Raising a lower bound with T1 and T2 operators, a few at a time: 6 electrons in 5 orbitals of isopropylamine with its C2–C3 bond stretched to 2.70 Å

Isopropylamine (C₃H₉N, SMILES CC(C)N, with its heavy atoms numbered from the left), with its C2–C3 bond stretched from 1.53 to 2.70 Å. Bond lengths in Å: C3–H10 1.09. We keep 6 electrons in 5 localized RHF/6-31G orbitals, and freeze the other 28. Filled in the mean field: 1 = σ(C3–H10), 2 = sp(N), 3 = σ(C2–C3). Empty: 4 = σ*(C2–C3), 5 = σ*(C3–H10).

Let a_p and b_p remove an up and a down electron from orbital p, and E_pq = a_p†a_q + b_p†b_q. Then H = Σ h_pq E_pq + ½ Σ (pq|rs) (E_pq E_rs − δ_qr E_ps) is defined by these rounded integrals, with h_pq = h_qp and (pq|rs) = (qp|rs) = (rs|pq). Any others are set to zero. That can drop small repulsion integrals, apart from their mean field, which we add to h. With that and the rounding, this H is only a model of the active space. Energies are in millihartree.
h11 = −2258, h22 = −1882, h33 = −1830, h44 = −1646, h55 = −1379, h12 = −11, h13 = −83, h14 = 37, h15 = −129, h23 = 36, h24 = 17, h25 = −5, h34 = 123, h35 = −40, h45 = 39
(11|11) = 682, (11|22) = 140, (11|33) = 335, (11|44) = 308, (11|55) = 631, (22|22) = 691, (22|33) = 214, (22|44) = 276, (22|55) = 138, (33|33) = 436, (33|44) = 418, (33|55) = 334, (44|44) = 455, (44|55) = 309, (55|55) = 632
(13|13) = 18, (14|14) = 16, (15|15) = 157, (23|23) = 8, (24|24) = 38, (34|34) = 151, (35|35) = 15, (45|45) = 14
(11|13) = 6, (11|14) = 6, (11|15) = −4, (11|23) = 24, (11|24) = −35, (11|25) = 5, (11|34) = −122, (11|35) = 26, (11|45) = −8, (22|12) = 2, (22|13) = 4, (22|14) = −8, (22|15) = 8, (22|23) = −13, (22|24) = 108, (22|25) = −3, (22|34) = 62, (22|45) = −3, (33|12) = 4, (33|13) = 20, (33|14) = −19, (33|15) = 64, (33|23) = 2, (33|24) = −45, (33|34) = −20, (33|35) = 2, (33|45) = −3, (44|12) = 4, (44|13) = 13, (44|14) = −16, (44|15) = 61, (44|23) = −10, (44|24) = −38, (44|34) = 35, (55|13) = 2, (55|14) = 8, (55|15) = −14, (55|23) = 25, (55|24) = −36, (55|25) = 4, (55|34) = −124, (55|35) = 20, (55|45) = −3
(12|13) = 3, (12|14) = −3, (12|15) = 3, (12|35) = 2, (12|45) = −2, (13|14) = −16, (13|15) = 14, (13|23) = 2, (13|24) = −2, (13|25) = 2, (13|34) = −10, (13|35) = 11, (13|45) = −12, (14|15) = −8, (14|24) = 2, (14|25) = −2, (14|35) = −10, (14|45) = 12, (15|23) = 8, (15|24) = −11, (15|25) = −2, (15|34) = −41, (15|35) = −8, (15|45) = 8, (23|34) = −33, (24|34) = 4, (25|35) = 3, (25|45) = −3, (34|35) = −4, (34|45) = −3, (35|45) = −14

E₀ is the lowest energy of this finite-basis H for 6 electrons with total spin 0. ⟨H⟩ is linear in the moments γ_pq = ⟨E_pq⟩ and Γ(pq|rs) = ⟨E_pq E_rs⟩ − δ_qr γ_ps, the spin-free one- and two-electron reduced density matrices (RDMs). As H is real, we can take the state to be real, with γ_pq = γ_qp and Γ(pq|rs) = Γ(rs|pq) = Γ(qp|sr). Minimizing ⟨H⟩ over all values of the moments that meet a chosen set of necessary conditions is a semidefinite program, and gives a lower bound (the variational 2-RDM method, or bootstrap).

Our operators are the excitations E_pq, the triplet excitations M_pq = √6 b_p†a_q, the singlet pairs S_pq = b_q a_p + b_p a_q, the triplet pairs T_pq = √6 a_q a_p, the hole pairs S† and T†, and c_p = √2 a_p and c†. The square roots only clear fractions. Averaging a state over all directions of its spin leaves γ and Γ unchanged, so we always do so, for trial states too. Then γ and Γ determine the averages of our operators' products, through ⟨a_p†a_q⟩ = γ_pq/2, ⟨a_p†b_r†b_s a_q⟩ = [2Γ(pq|rs) + Γ(ps|rq)]/6 and ⟨a_p†a_r†a_s a_q⟩ = [Γ(pq|rs) − Γ(ps|rq)]/6, and the same with a and b exchanged.

The N-representability conditions that we impose are:
- Sum rules, two for the number of electrons and one for the total spin: Σ γ_pp = 6, Σ_r Γ(pq|rr) = 5γ_pq and Σ_r Γ(pr|rq) = −γ_pq.
- The square O†O has ⟨O†O⟩ ≥ 0 for every real combination O of the operators in a chosen basis, so that their moment matrix ⟨A†B⟩ is positive semidefinite. It has a block for each type of operator, and the constant 1 counts as type E. Complete blocks give the P (S, T), Q (S†, T†) and G (E, M) conditions.

For a cubic operator O, the three-body terms cancel in the anticommutator {O†, O} = O†O + OO†, which we take as its square. So ⟨{O†, O}⟩ ≥ 0 is one more condition on the same moments (Erdahl). Cubic operators in the basis get blocks of their own, with entries ⟨{A†, B}⟩. The blocks Ec and Ma hold the products E_pq c_r (spin 1/2) and M_pq a_r (spin 3/2), and if complete they give the T2 condition. Sc and Ta hold S_pq c_r (spin 1/2) and T_pq a_r (spin 3/2), and give T1. Not all are independent, as S_pq c_r + S_qr c_p + S_rp c_q = 0. As in the T2′ condition, block Ec can also take linear operators L′ and L″, through ⟨(O + L′)†(O + L′) + (O + L″)(O + L″)†⟩ ≥ 0.

This H is small enough to diagonalize, so we do that first. To make a trial state, we take the main kets of the exact lowest state, and optimize and round their amplitudes. This trial state, which we don't normalize, gives an upper bound. In its kets, pq creates the singlet pair a_p†b_q† + a_q†b_p†, and pp creates a_p†b_p†.
ψ = 1000|11 22 33⟩ − 306|11 22 44⟩ − 91|22 33 55⟩ + 49|11 22 34⟩ + 31|11 23 44⟩ + 29|22 44 55⟩ − 24|11 33 44⟩ − 16|13 22 45⟩ + 14|11 24 33⟩ − 14|13 22 44⟩ + 10|11 22 45⟩ + 8|15 22 34⟩ − 8|22 33 44⟩ − 7|13 22 55⟩ + 7|15 24 33⟩ + 7|22 33 45⟩ − 6|11 22 55⟩ − 4|14 22 55⟩ − 4|22 34 55⟩ + 4|22 35 44⟩ − 3|11 22 35⟩ + 3|14 25 33⟩ − 3|23 44 55⟩ + 2|15 22 33⟩ + 2|33 44 55⟩ + |11 23 55⟩ + |15 33 44⟩ − |24 33 55⟩
Its energy is U ≈ −7492.349, and its correlation energy, counted from its first ket, is 65. The orbitals hold 1.98, 2.00, 1.82, 0.18 and 0.02 electrons. By the gap we mean U minus the lower bound, and by a gain or loss a rise or fall of the lower bound. We also use E₀ to judge our progress and decide when to stop.

We start with every linear and quadratic operator in the basis. The bound is then −7493.647.

At each step we look for single operators or small groups that would rule out the current minimizer, and shortlist them, mainly by cheap estimates that use ψ. We try each candidate by solving again, and keep the one that raises the bound most per operator. Those that we show or work through are picked afterwards: the winner, and a sample that favours large gains and violations. Choices are made before rounding, and ties or very near ties are broken arbitrarily. Gains, losses and computed bounds follow from the rounded gaps, so a very small gain or loss shows as zero. Moments, matrix entries, weights and other diagnostics are each rounded from unrounded values, so they can disagree in the last digits, or show as zero when small. Numbers are computed in floating point unless they are called proved. Proved bounds are rounded outwards, and the windows between them come from the printed numbers, as do percentages. By the minimizer we mean the optimal moments, taken near their analytic centre if they aren't unique.

In tables, O combines the new operators, and perhaps some already in the basis, so that its square has a negative average at the minimizer.

Steps 1 to 3, showing only what we keep:
step | gap | add | O | ⟨{O†, O}⟩ | in ψ | gain
1 | 1.298 | M11a5, M13a4, M31a4 | M11a5 + 0.7 M13a4 + 0.1 M31a4 | −0.0092 | 0.0020 | 0.288
2 | 1.010 | M41a3 | M11a5 + 0.9 M13a4 + 0.5 M31a4 − 0.12 M41a3 | −0.0056 | 0.0051 | 0.140
3 | 0.870 | M43a4 | M13a4 + 0.9 M11a5 + 0.8 M43a4 + 0.4 M31a4 − 0.1 M41a3 | −0.0038 | 0.0039 | 0.044

Step 4. The gap is 0.826. We try 47 candidates, and show 4.
Gains from some candidates: M11a3 → 0.001; M34a5, M43a5 and M51a5 → 0.082; M43a5 and M51a5 → 0.067; S11c5 and S33c5 → 0.026.
A larger group can help where its members can't. So when progress is slow, we may also add many of a block's operators at once, and repeatedly drop those that the certificate needs least. Of the groups along the way that are small enough for one step (never over 14) and keep over 15% of the gain that the pruning starts with, we take the one that gains most per operator. Blocks that are hardly violated or lack fewer than four operators are left out. A dash means that the operators added gain too little to be worth pruning, or that pruning left no such group. In block Ec the pruning starts from only 64 of the missing operators.
block | lowest eigenvalue if complete | missing operators | gain from all | group left by pruning | its gain | per operator
Ec | −0.010 | 135 | 0.790 | E11c4, E15c1, E15c5, E22c5, E25c2, E31c4, E33c4, E33c5, E35c3, E41c5, E44c5, E45c4, E51c1, E54c5 | 0.064 | 0.0046
Ma | −0.011 | 45 | 0.738 | M13a5, M14a5, M31a2, M31a3, M31a5, M34a5, M41a5, M43a5, M51a3, M51a5, M53a5 | 0.495 | 0.045
Sc | −0.011 | 50 | 0.691 | S11c4, S11c5, S13c5, S22c4, S33c4, S33c5, S35c1, S44c1, S44c3, S44c5, S55c4 | 0.251 | 0.023
We keep M13a5, M14a5, M31a2, M31a3, M31a5, M34a5, M41a5, M43a5, M51a3, M51a5 and M53a5.

The dual solution is a certificate: it writes ⟨H⟩ as the bound plus nonnegative terms, such as weighted squares. A term's slack is its value in ψ, so the slacks add up to the gap and show where the bound, or ψ, falls short. In a tight certificate, an operator's square can therefore have a large weight only if the operator nearly annihilates ψ. A certificate's split into squares isn't unique, so squares that we quote in different places can come from different splits.

Step 5. The gap is 0.331. We try 41 candidates.
Slack in each block or other part of the certificate, leaving out any that rounds to zero: E 0.115, M 0.033, S 0.019, S† 0.073, T† 0.018, Ma 0.073.
Terms with most slack, taking at most one from each block: the square of E15 − 0.18 E34 + 0.1 E51 − 0.22 + … with weight 410 has 0.06; the square of M31a3 + 0.49 M51a5 + 0.35 M53a5 − 0.28 M11a5 + … with weight 77 has 0.030; the square of S23† + 0.99 S33† + 0.74 S13† − 0.39 S34† + … with weight 25 has 0.028.
As a check, we then solve for each operator not yet in block Ma, with these gains: M11a2 → 0.003; M11a3 → 0.004; M11a4 → 0.022; M12a3 → 0.014; M12a4 → 0.016; M12a5 → 0.015; M21a2 → 0.022; M21a3 → 0.049; M21a4 → 0.024; M21a5 → 0.012; M22a3 → 0.004; M22a4 → 0.007; M22a5 → 0.009; M23a4 → 0.011; M23a5 → 0.004; M24a5 → 0.007; M32a3 → 0.005; M32a4 → 0.009; M32a5 → 0.007; M33a4 → 0.016; M33a5 → 0.016; M41a2 → 0.014; M41a4 → 0.022; M42a3 → 0.008; M42a4 → 0.024; M42a5 → 0.016; M44a5 → 0.021; M51a2 → 0.014; M51a4 → 0.032; M52a3 → 0.002; M52a4 → 0.003; M52a5 → 0.014; M53a4 → 0.015; M54a5 → 0.008.
The best of these is also the best of our candidates. We keep M21a3, which takes two electrons from σ(C3–H10) and σ(C2–C3) and puts one into sp(N). Since M21a3 puts an electron into the nearly full sp(N), and its adjoint puts an electron into the nearly full σ(C3–H10), both nearly annihilate ψ, and its square averages to only 0.0094 there. The new certificate has M21a3 in the square of M31a3 + 0.41 M51a5 + 0.28 M53a5 + 0.17 M21a3 + …, with weight 107.

Step 6. The gap is 0.282. We try 40 candidates, and show 7.
The minimizer has Γ(45|54) = 0.0009 (−0.0001 in ψ; coefficient 14 in ⟨H⟩, counting every term with this moment) and Γ(33|55) = 0.0347 (0.0322 in ψ). For A = M43a4, B = M53a5 and C = M42a4,
⟨{A†, A}⟩ = 3γ44 − Γ(33|44) − 2Γ(34|43) − 3Γ(44|44) = 0.00501
⟨{A†, B}⟩ = −Γ(44|55) − 2Γ(45|54) = −0.00612, ⟨{B†, B}⟩ = 3γ55 − Γ(33|55) − 2Γ(35|53) − 3Γ(55|55) = 0.00842
⟨{A†, C}⟩ = −Γ(23|44) − 2Γ(24|43) = −0.0041, ⟨{B†, C}⟩ = 0, ⟨{C†, C}⟩ = 3γ44 − Γ(22|44) − 2Γ(24|42) − 3Γ(44|44) = 0.019
So O = A + 0.7B + 0.2C has ⟨{O†, O}⟩ = −0.00031, against 0.00046 in ψ.
Adding M42a4 gains 0.030.
Other candidates:
add | O | ⟨{O†, O}⟩ | in ψ | gain
M11a4 | M31a5 − 0.7 M11a4 + 0.3 M43a4 + 0.09 M13a5 − 0.02 M51a3 | −0.00048 | 0.00092 | 0.015
M33a4 | M51a5 − 0.8 M43a4 + 0.5 M41a5 + 0.3 M33a4 + 0.1 M43a5 + 0.02 M14a5 | −0.00038 | 0.00044 | 0.020
M42a3 | M43a4 + 0.7 M53a5 + 0.01 M42a3 | −0.00040 | 0.00054 | 0.016
M44a5 | M44a5 + 0.7 M41a5 − 0.5 M11a5 + 0.3 M53a5 − 0.1 M43a5 | −0.0015 | 0.0013 | 0.013
M51a4 | M41a5 − M53a5 + 0.1 M51a4 − 0.02 M14a5 − 0.01 M51a3 | −0.00094 | 0.00064 | 0.025
S15c4, S45c1 | S15c4 + 0.8 S45c1 | −0.00036 | 0.00023 | 0.003
We keep M42a4, which takes two electrons from sp(N) and σ*(C2–C3) and puts one into σ*(C2–C3).

Step 7. The gap is 0.252. We try 38 candidates, and show 10.
The minimizer has Γ(11|44) = 0.3599 (0.3575 in ψ) and Γ(33|55) = 0.0348 (0.0322 in ψ). For A = M41a5, B = M53a5, C = M51a4 and D = M14a5,
⟨{A†, A}⟩ = 3γ44 − 2Γ(11|44) + Γ(11|55) − Γ(14|41) − Γ(15|51) − 2Γ(44|55) − Γ(45|54) = 0.00178
⟨{A†, B}⟩ = −2Γ(13|54) − Γ(14|53) = −0.00085, ⟨{B†, B}⟩ = 3γ55 − Γ(33|55) − 2Γ(35|53) − 3Γ(55|55) = 0.00847
⟨{A†, C}⟩ = −3Γ(45|45) = −0.0201, ⟨{B†, C}⟩ = Γ(13|45) − Γ(15|43) = 0.0557, ⟨{C†, C}⟩ = 3γ55 + Γ(11|44) − 2Γ(11|55) − Γ(14|41) − Γ(15|51) − 2Γ(44|55) − Γ(45|54) = 0.584
⟨{A†, D}⟩ = −3Γ(14|14) = 0.044, ⟨{B†, D}⟩ = −Γ(14|35) − 2Γ(15|34) = −0.145, ⟨{C†, D}⟩ = 3Γ(15|15) = −0.54, ⟨{D†, D}⟩ = 3γ11 − 2Γ(11|44) − 2Γ(11|55) − Γ(14|41) − Γ(15|51) + Γ(44|55) − Γ(45|54) = 5.40
So O = A − 0.9B + 0.1C − 0.02D has ⟨{O†, O}⟩ = −0.00070, against 0.00083 in ψ.
Adding M51a4 gains 0.040.
Gains from other candidates: M11a3 → 0.006; M11a4 → 0.018; M12a4 → 0.006; M12a5 → 0.009; M33a4 → 0.010; M41a4 → 0.004; M42a3 → 0.005; M51a4 and M54a5 → 0.051; M54a5 → 0.006.
We keep M51a4, which takes two electrons from σ(C3–H10) and σ*(C2–C3) and puts one into σ*(C3–H10). To see why M43a4 and M51a4 go together, note that M43a4|13 22 45⟩ = −M51a4|11 22 44⟩. These kets have amplitudes −16 and −306 in ψ, so they cancel in M43a4 + 0.052 M51a4. Its square averages to 0.0032 in ψ, against 0.0051 for M43a4 alone.

Step 8. The gap is 0.212. We try 36 candidates, and show 3.
Slack by part: E 0.070, M 0.016, S 0.012, S† 0.048, T† 0.008, Ma 0.058.
Terms with most slack: the square of E15 − 0.12 E34 + 0.1 E33 − 0.23 + … with weight 463 has 0.06; the square of M31a3 + 0.33 M51a5 + 0.31 M53a5 − 0.3 M11a5 + … with weight 93 has 0.025; the square of S33† − 0.72 S11† + 0.52 S23† − 0.35 S34† + … with weight 34 has 0.023.
The minimizer has Γ(35|53) = −0.0181 (−0.0167 in ψ; coefficient 15 in ⟨H⟩) and γ55 = 0.0194 (0.0189 in ψ). For A = S35c1, B = S15c4 and C = S55c3,
⟨{A†, A}⟩ = 4 − 2γ11 − 2γ33 − 2γ55 + Γ(11|33) + Γ(11|55) + 2Γ(33|55) + 2Γ(35|53) = 0.00115
⟨{A†, B}⟩ = γ34 + Γ(13|41) − Γ(34|55) − Γ(35|54) = −0.00162, ⟨{B†, B}⟩ = 4 − 2γ11 − 2γ44 − 2γ55 + Γ(11|44) + 2Γ(11|55) + 2Γ(15|51) + Γ(44|55) = 0.00510
⟨{A†, C}⟩ = 2γ15 + 2Γ(13|35) − 2Γ(15|55) = −0.0016, ⟨{B†, C}⟩ = 2Γ(15|43) = −0.0491, ⟨{C†, C}⟩ = 8 − 4γ33 − 8γ55 + 4Γ(33|55) + 4Γ(55|55) = 0.77
So O = A + 0.8B + 0.05C has ⟨{O†, O}⟩ = −0.00034, against 0.0018 in ψ.
Adding S15c4, S35c1 and S55c3 gains 0.000.
Other candidates:
add | O | ⟨{O†, O}⟩ | in ψ | gain
M11a4 | M41a5 − 0.9 M11a4 + 0.7 M31a5 + 0.1 M13a5 − 0.02 M51a3 + 0.01 M34a5 | −0.0010 | 0.0011 | 0.012
M54a5 | M54a5 + 0.9 M53a5 − 0.8 M41a5 − 0.1 M51a4 + 0.02 M14a5 + 0.02 M51a3 | −0.0029 | 0.0014 | 0.011
We keep M11a4, which takes two electrons from σ(C3–H10) and σ*(C2–C3) and puts one into σ(C3–H10).

Step 9. The gap is 0.200. We try 35 candidates, and show 2.
add | O | ⟨{O†, O}⟩ | in ψ | gain
M12a5 | M11a4 + 0.6 M11a5 − 0.1 M12a5 − 0.04 M13a5 + 0.026 M51a3 + 0.023 M41a3 | −0.00032 | 0.00038 | 0.013
M21a5 | M31a5 + 0.4 M11a5 + 0.33 M21a5 − 0.2 M51a5 + 0.05 M13a5 + 0.017 M41a3 | −0.000039 | 0.00034 | 0.007
We keep M12a5, which takes two electrons from sp(N) and σ*(C3–H10) and puts one into σ(C3–H10). Since M12a5 takes an electron from the nearly empty σ*(C3–H10), and its adjoint puts an electron into the nearly full sp(N), both nearly annihilate ψ, and its square averages to only 0.061 there. The new certificate has M12a5 in the square of M11a4 + 0.62 M11a5 − 0.44 M41a5 + 0.17 M51a5 − 0.12 M12a5 + …, with weight 30, and its cross terms with M12a5 supply 3.8 of the coefficient 6 of Γ(12|15) in ⟨H⟩.

Step 10. The gap is 0.187. We try 35 candidates, and show 2.
add | O | ⟨{O†, O}⟩ | in ψ | gain
M23a4 | M31a3 + 0.2 M23a4 + 0.18 M11a4 + 0.1 M31a2 + 0.05 M41a3 + 0.035 M43a5 | −0.000041 | 0.00060 | 0.007
M44a5 | (no short one found with round coefficients and a sizeable violation) | – | – | 0.016
We keep M44a5, which takes two electrons from σ*(C2–C3) and σ*(C3–H10) and puts one into σ*(C2–C3). Note that (M44a5)†|11 22 34⟩ = −(M43a5)†|11 22 44⟩. These kets have amplitudes 49 and −306 in ψ, so they cancel in the adjoint of M44a5 − 0.16 M43a5. Its square averages to 0.0020 in ψ, against 0.015 for M44a5 alone. The new certificate has M44a5 in the square of M31a3 + 0.85 M11a5 − 0.73 M44a5 + 0.24 M43a5 + …, with weight 25.

Step 11. The gap is 0.171. We try 33 candidates, and show 1.
add | O | ⟨{O†, O}⟩ | in ψ | gain
M24a5 | M44a5 − 0.5 M41a5 − 0.3 M11a5 − 0.055 M34a5 − 0.016 M24a5 | −0.00041 | 0.00039 | 0.022
We keep M24a5, which takes two electrons from σ*(C2–C3) and σ*(C3–H10) and puts one into sp(N).

Step 12. The gap is 0.149. We try 32 candidates, and show 2.
Terms with most slack: the square of E15 − 0.15 E34 + 0.13 E33 − 0.39 + … with weight 331 has 0.047; the square of M11a4 + 0.44 M44a5 + 0.25 M53a5 − 0.23 M31a5 + … with weight 73 has 0.021; the square of S33† + 0.4 S23† + 0.32 S13† + 0.3 S44† + … with weight 96 has 0.016.
add | O | ⟨{O†, O}⟩ | in ψ | gain
M21a5 | M31a3 + 0.4 M21a5 − 0.4 M51a5 + 0.23 M11a4 + 0.1 M31a2 + 0.052 M41a3 | −0.000069 | 0.00092 | 0.006
M41a2 | (no short one found with round coefficients and a sizeable violation) | – | – | 0.011
We keep M41a2, which takes two electrons from σ(C3–H10) and sp(N) and puts one into σ*(C2–C3).

Step 13. The gap is 0.138. We try 31 candidates, and show 2.
add | O | ⟨{O†, O}⟩ | in ψ | gain
M21a2, M23a4, M33a4 | M21a2 − M31a3 − 0.7 M23a4 + 0.5 M33a4 − 0.2 M31a2 − 0.06 M41a3 | −0.00068 | 0.0025 | 0.014
M42a5 | (no short one found with round coefficients and a sizeable violation) | – | – | 0.010
We keep M42a5, which takes two electrons from sp(N) and σ*(C3–H10) and puts one into σ*(C2–C3).

Step 14. The gap is 0.128. We try 30 candidates, and show 1.
Slack by part: E 0.045, M 0.008, S 0.008, S† 0.025, T† 0.005, Ma 0.037.
add | O | ⟨{O†, O}⟩ | in ψ | gain
M23a4 | (no short one found with round coefficients and a sizeable violation) | – | – | 0.006
We keep M23a4, which takes two electrons from σ(C2–C3) and σ*(C2–C3) and puts one into sp(N). The new certificate has M23a4 in the square of M11a4 + 0.52 M11a5 + 0.44 M51a5 + 0.27 M53a5 + 0.09 M23a4 + …, with weight 60, and its cross terms with M23a4 supply all of the coefficient −6 of Γ(25|54) in ⟨H⟩.

Step 15. The gap is 0.122. We try 29 candidates, and show 2.
add | O | ⟨{O†, O}⟩ | in ψ | gain
M21a2 | M21a2 − 0.1 M23a4 − 0.1 M31a2 + 0.04 M42a5 + 0.01 M41a2 + 0.004 M24a5 | −0.00010 | 0.00016 | 0.003
M52a5 | (no short one found with round coefficients and a sizeable violation) | – | – | 0.006
We keep M52a5, which takes two electrons from sp(N) and σ*(C3–H10) and puts one into σ*(C3–H10).

Step 16. The gap is 0.116. We try 28 candidates, and show 2.
add | O | ⟨{O†, O}⟩ | in ψ | gain
M21a2 | M21a2 − 0.1 M31a2 + 0.04 M42a5 − 0.04 M44a5 + 0.01 M41a2 + 0.005 M24a5 | −0.000036 | 0.000093 | 0.003
M51a2 | (no short one found with round coefficients and a sizeable violation) | – | – | 0.004
We keep M51a2, which takes two electrons from σ(C3–H10) and sp(N) and puts one into σ*(C3–H10).

Step 17. The gap is 0.112. We try 36 candidates, and show 1.
add | O | ⟨{O†, O}⟩ | in ψ | gain
M21a2 | (no short one found with round coefficients and a sizeable violation) | – | – | 0.003
We keep M21a2, which takes two electrons from σ(C3–H10) and sp(N) and puts one into sp(N). The new certificate has M21a2 in the square of M31a3 + 0.91 M21a2 + 0.47 M53a5 − 0.14 M11a5 + …, with weight 41, and its cross terms with M21a2 supply 11 of the coefficient 16 of Γ(15|22) in ⟨H⟩.

Step 18. The gap is 0.109. We try 26 candidates.
Terms with most slack: the square of E15 − 0.16 E34 + 0.14 E33 − 0.46 + … with weight 308 has 0.041; the square of S33† + 0.43 S23† + 0.35 S13† + 0.3 S44† + … with weight 91 has 0.016; the square of M11a4 + 0.58 M51a5 + 0.53 M31a3 − 0.45 M43a4 + … with weight 52 has 0.013.
As a check, we then solve for each operator not yet in block Ma, with these gains: M11a2 → 0.001; M11a3 → 0.002; M12a3 → 0.001; M12a4 → 0.001; M21a4 → 0.002; M21a5 → 0.002; M22a3 → 0.002; M22a4 → 0.002; M22a5 → 0.001; M23a5 → 0.001; M32a3 → 0.001; M32a4 → 0.002; M32a5 → 0.002; M33a4 → 0.002; M33a5 → 0.001; M41a4 → 0.000; M42a3 → 0.002; M52a3 → 0.001; M52a4 → 0.001; M53a4 → 0.001; M54a5 → 0.001.
The best of these is also the best of our candidates. We keep M11a3, which takes two electrons from σ(C3–H10) and σ(C2–C3) and puts one into σ(C3–H10).

With 30 operators added, the bound is −7492.456 and the gap is 0.107. We stop here, because little is left to gain in this way.

Gains from completing one block: Ec → 0.071; Ma → 0.019; Sc → 0.011; Ta → 0.000.
Completing every cubic block would leave a gap of 0.033.

To see which of the first 17 choices still matter, we take each out of the final basis in turn:
operators | gain when added | loss if removed now
M11a5, M13a4, M31a4 | 0.288 | 0.058
M41a3 | 0.140 | 0.021
M43a4 | 0.044 | 0.003
M13a5, M14a5, M31a2, M31a3, M31a5, M34a5, M41a5, M43a5, M51a3, M51a5, M53a5 | 0.495 | 0.642
M21a3 | 0.049 | 0.000
M42a4 | 0.030 | 0.005
M51a4 | 0.040 | 0.011
M11a4 | 0.012 | 0.046
M12a5 | 0.013 | 0.016
M44a5 | 0.016 | 0.023
M24a5 | 0.022 | 0.011
M41a2 | 0.011 | 0.010
M42a5 | 0.010 | 0.009
M23a4 | 0.006 | 0.005
M52a5 | 0.006 | 0.005
M51a2 | 0.004 | 0.004
M21a2 | 0.003 | 0.003

The sum-of-squares certificate for the conditions that we chose, rounded to rational numbers and verified in exact arithmetic, proves E₀ ≥ −7492.456. These are some of its main squares:
weight | operator | slack
114 | S33† + 0.33 S13† + 0.29 S44† − 0.15 S24† + … | 0.015
128 | M41a5 + 0.41 M31a5 − 0.06 M43a5 + 0.05 M51a5 + … | 0.002
99 | M11a4 + 0.29 M44a5 + 0.23 M11a5 + 0.21 M53a5 + … | 0.010
72 | M31a3 + 0.61 M21a2 + 0.58 M53a5 + 0.27 M51a5 + … | 0.006
47 | M51a5 − 0.59 M43a4 + 0.4 M11a5 + 0.23 M53a5 + … | 0.005
31 | M44a5 − 0.84 M11a5 − 0.25 M31a5 − 0.19 M43a4 + … | 0.003
Note that S33†|11 22 44⟩ = S44†|11 22 33⟩. These kets have amplitudes −306 and 1000 in ψ, so they cancel in S33† + 0.31 S44†. Its square averages to 0.0011 in ψ, against 0.34 for S33† alone.

With the trial state, we have proved −7492.456 ≤ E₀ ≤ −7492.349, a window of 0.107, or 0.16% of ψ's correlation energy. Our earlier diagonalization gave E₀ ≈ −7492.378, so the lower bound is off by 0.078 and the upper by 0.029.